Delsarte–Yudin and Cohn–Woo three-point bounds for 30 particles on the sphere S³ with the Yukawa repulsion exp(−4r)/r

N = 30 classical particles lie on the unit sphere in ℝ⁴, and r is the chord between two. The energy E sums exp(−4r)/r over all 435 pairs, and E₀ is its minimum.

Bounds are rounded outwards (lower ones down, upper ones up). The percentages that pairs and triples leave or close come from the printed bounds.

Write exp(−4r)/r as f(t), with t = x·y = 1 − r²/2. The zonal polynomials of S³ are P₁ = t, P₂ = (4t² − 1)/3, P₃ = 2t³ − t, P₄ = (16t⁴ − 12t² + 1)/5, P₅ = (16t⁵ − 16t³ + 3t)/3, P₆ = (64t⁶ − 80t⁴ + 24t² − 1)/7, … By the addition theorem, each structure factor S_k = 1 + (1/15) Σ_pairs P_k(t) is a sum of squares. For h = Σ c_k P_k,
E = 450 c₀ − 15 h(1) + Σ_pairs (f − h) + 15 Σ_(k≥1) c_k S_k,
so E₀ ≥ 450 c₀ − 15 h(1) if h ≤ f and c₁, c₂, … ≥ 0.

Where should h touch f? The uniform moments are ⟨t^j⟩ = 0, 1/4, 0, 1/8, 0, 5/64, … If S₁ to S_m vanished, a particle's 29 partners would have Σ t^j = 30⟨t^j⟩ − 1 = −1, 13/2, −1, 11/4, −1, 43/32, … up to j = m. Rule m, the Gauss or Radau quadrature for these sums, puts w partners at each root t of a polynomial. As f's derivatives are nonnegative, its Hermite interpolant there is an h ≤ f. Each has c_k ≥ 0, and proves E₀ ≥ 15 Σ w f. The last column is the rule's own 1 + Σ w P_(m+1)(t), which no real configuration can make negative. All entries are calculated from the unrounded t and w.
m | polynomial | t (w) | f(t) | lower bound | S_(m+1)
1 | 29t + 1 | −1/29 (29) | 0.002205 | 0.95 | −8.6
2 | (t + 1)(56t − 11) | −1 (5.6), 0.196 (23.4) | 0.0001677, 0.004951 | 1.75 | −8.8
3 | 50t² + 6t − 11 | −0.533 (13.72), 0.413 (15.28) | 0.0005189, 0.01210 | 2.879 | −3.8
4 | (t + 1)(66t² − 10t − 11) | −1 (1.85), −0.339 (15.04), 0.491 (12.12) | 0.0001677, 0.0008764, 0.01751 | 3.385 | −3.0
5 | 16t³ + 6t² − 6t − 1 | −0.760 (5.71), −0.153 (13.3), 0.538 (9.99) | 0.0002933, 0.001516, 0.02225 | 3.660 | 0
The rule for m = 6 is the same. Rule 5 has S₇ = 4.7, S₈ = 1.9, S₉ = −1.6, S₁₀ = 0.86, S₁₁ = 0.99. Imposing S_k ≥ 0 up to k = 20 gives 3.6903.

For an explicit h of degree 5, round the nodes to −0.75, −0.75, −0.15, −0.15, 0.55, 0.55 (doubled where h is tangent). Calculated unrounded and shown to 5 decimals, f's divided differences are
order 0: 0.0003, 0.0003, 0.00153, 0.00153, 0.02371, 0.02371
order 1: 0.00073, 0.00205, 0.0047, 0.03168, 0.12629
order 2: 0.0022, 0.00442, 0.03854, 0.13516
order 3: 0.0037, 0.02625, 0.13802
order 4: 0.01735, 0.08598
order 5: 0.05279
h = 0.0003 + 0.00073(t + 0.75) + 0.0022(t + 0.75)² + 0.0037(t + 0.75)²(t + 0.15) + 0.01735(t + 0.75)²(t + 0.15)² + 0.05279(t + 0.75)²(t + 0.15)²(t − 0.55)
= 0.00225 + 0.00524t + 0.00689t² + 0.0373t³ + 0.08334t⁴ + 0.05279t⁵
= 0.01439 + 0.04039 P₁ + 0.05205 P₂ + 0.04505 P₃ + 0.02604 P₄ + 0.0099 P₅.
Here f − h = (t + 0.75)²(t + 0.15)²(t − 0.55)² f⁽⁶⁾(ξ)/720 ≥ 0, h(1) = 0.1878 and E₀ ≥ 3.65.

Could real particles follow rule 5? Call its shells A, B, C. The polynomials ℓ_a = Σ ℓ_ak P_k that are 1 on shell a and 0 on the others are 0.2128 − 0.4885 P₁ + 0.9513 P₂, 0.3789 − 0.5295 P₁ − 1.7876 P₂, 0.4083 + 1.0181 P₁ + 0.8363 P₂. Sums of their products would be uniform averages, so a pair in shell c, at t, would carry 30 Σ ℓ_ak ℓ_bk P_k(t)/n_k − ℓ_a(1)δ_bc − ℓ_b(1)δ_ac triangles with the other sides a and b, where n_k = 1, 4, 9 counts harmonics. The table uses the unrounded t and ℓ, and takes each triangle on one of its sides.
ab on c | Gram determinant | count
AA on A | −1.612 | −0.035
AB on A | −0.356 | 0.404
AC on A | 0.177 | 4.339
BB on A | 0.34 | 7.364
BC on A | 0.234 | 5.536
CC on A | −0.597 | 0.112
BB on B | 0.923 | 4.642
BC on B | 0.689 | 4.502
CC on B | 0.309 | 3.109
CC on C | 0.443 | 4.781
The count is negative for AA on A. The count is positive, although a negative determinant forbids the triangle, for AB on A and CC on A.

For three distinct particles x, y, z let u = x·y, v = x·z, p = y·z − uv and q = (1 − u²)(1 − v²). The zonal polynomials of the azimuths about x become Q₀ = 1, Q₁ = p, Q₂ = (3p² − q)/2, Q₃ = (5p³ − 3pq)/2, Q₄ = (35p⁴ − 30p²q + 3q²)/8, Q₅ = (63p⁵ − 70p³q + 15pq²)/8, … Averaged over triples, M_k[i, j] = 28⟨u^i v^j Q_k⟩ + ⟨u^(i+j) (1 − u²)^k⟩ is positive semidefinite, by the same addition theorem, and the Gram determinant requires q ≥ p². A semidefinite program adds this up to total degree D, and interval arithmetic verifies its bound.
D | moments | nearest shells t (w) with w > 0.06, uncertified | lower bound | seconds
10 | 66 | −0.79 (4.5), −0.4 (4.5), −0.31 (0.6), −0.07 (9.8), 0.55 (9.6) | no gain | 0.6
12 | 101 | …, −0.44 (2.7), −0.29 (3.3), −0.06 (9), 0.54 (9.3), 0.59 (0.3) | 3.6938 | 0.6
14 | 146 | …, −0.27 (6.8), −0.03 (6.4), 0.19 (0.6), 0.54 (8.9), 0.6 (0.5) | 3.7050 | 2.0
16 | 203 | …, −0.4 (4.3), −0.13 (8.1), 0.1 (2.7), 0.39 (0.4), 0.55 (8.9) | 3.7147 | 9.5

The best of 1000 numerical descents has, numerically, 16 kinds of site, with t from −0.885 to 0.627. Its verified energy gives 3.7147 ≤ E₀ ≤ 3.7729. Pairs alone leave 2.2% of the upper bound. Triples close 0% of that at D = 10, 4.2% at D = 12, 17.8% at D = 14 and 29.5% at D = 16, leaving 1.5%.

At D = 14 the gain over pairs (uncertified) falls to 7% without M₁, 37% without M₂, 29% without M₃, 90% without M₄ and 42% without M₅. It stays above 95% without any one of q ≥ p² and M₀. These tests don't cover the other constraints. At D = 16, S₁ to S₉ are 0, 0, 0, 0.0065, 0.00043, 0.61, 3.7, 1.4, 0.20 in the relaxed optimum (where 0 means under 10⁻⁴) and 2.2×10⁻⁵, 0.0012, 0.0026, 0.0077, 0.059, 0.82, 3.3, 1.2, 0.29 in the trial. On the trial, the certificate's slack comes from penalized triangles (37%), M₄ (17%), M₅ (14%), M₃ (10%), M₂ (9%), M₁ (6%) and smaller terms (7%). No pair's slack can exceed the gap, so interval bounds on it show that a ground state has every r ≥ 0.43.